Casimir inequalities for the spin-(1, ½, ½, ½, ½) Heisenberg chain of corner-sharing hexagons

Each cell n ∈ ℤ has spins aₙ, bₙ, cₙ, dₙ and fₙ of lengths 1, ½, ½, ½ and ½ (ħ = 1), and

H = Σₙ [−aₙ·bₙ − aₙ·cₙ − dₙ·aₙ₊₁ − fₙ·aₙ₊₁ + bₙ·dₙ + cₙ·fₙ].

Bound the ground-state energy per cell, e, in exact rationals by adding angular momenta.

Bounds and percentage ranges are rounded outwards (lower ends down, upper ends up). The gap and percentages come from the printed bounds.

Averaged over n, let x = ⟨aₙ·bₙ + aₙ·cₙ + dₙ·aₙ₊₁ + fₙ·aₙ₊₁⟩/4 and y = ⟨bₙ·dₙ + cₙ·fₙ⟩/2, so that e = −4x + 2y. A block here is two groups of spins, with one coupling inside each and one between them. The pairs in a group of total length A add up to [A(A + 1) − Σs(s + 1)]/2, and groups of lengths A ≥ B have a scalar product in [−B(A + 1), AB]. A block's lowest level, averaged over its images under the lattice's symmetries, is a linear inequality on the means, and a linear program combines these.

Single bonds give x ≤ 1/2 and y ≥ −3/4, so e ≥ −2 − 3/2 = −7/2 = −3.5. Such blocks of three, four, five or six gain nothing in x and y alone.

All two-group blocks of up to six among seven consecutive spins (ordered a₁, b₁, c₁, d₁, f₁, a₂, …), with 12 unknowns, stay at −7/2.

From above, take products of blocks in which two groups at full length are coupled to their least total spin. The projection theorem gives the moments, and a bond between blocks has their product. Periods of 1 and 2 cells were searched.
- Single spins, repeated every two cells: point a₁, b₁, c₁, d₂, f₂ up and d₁, f₁, a₂, b₂, c₂ down. Then x = 1/2 and y = −1/4, so e ≤ −5/2 = −2.5.
- Pairs: nothing lower was found.
- Up to five spins: nothing lower was found.

Numerically, weighted clusters of 11 spins certify e ≥ −2.855 (0.1 s for the best cluster tried), and a matrix-product state of bond dimension 32 certifies e ≤ −2.822 (1 s). The gap between the rational bounds −7/2 and −5/2 is 1.00, about 35% of |e| ≈ 2.822. By the numerical bounds, the rational lower bound's own error is 64 to 68% of that gap.

The matrix-product state has x = 0.447 and y = −0.517 (uncertified). Its excess over −7/2 is the sum of each inequality's slack times its multiplier:

inequality | slack | multiplier | product
x ≤ 1/2 | 0.053 | 4 | 0.212
y ≥ −3/4 | 0.233 | 2 | 0.466

These products, from the rounded means, add up to 0.678.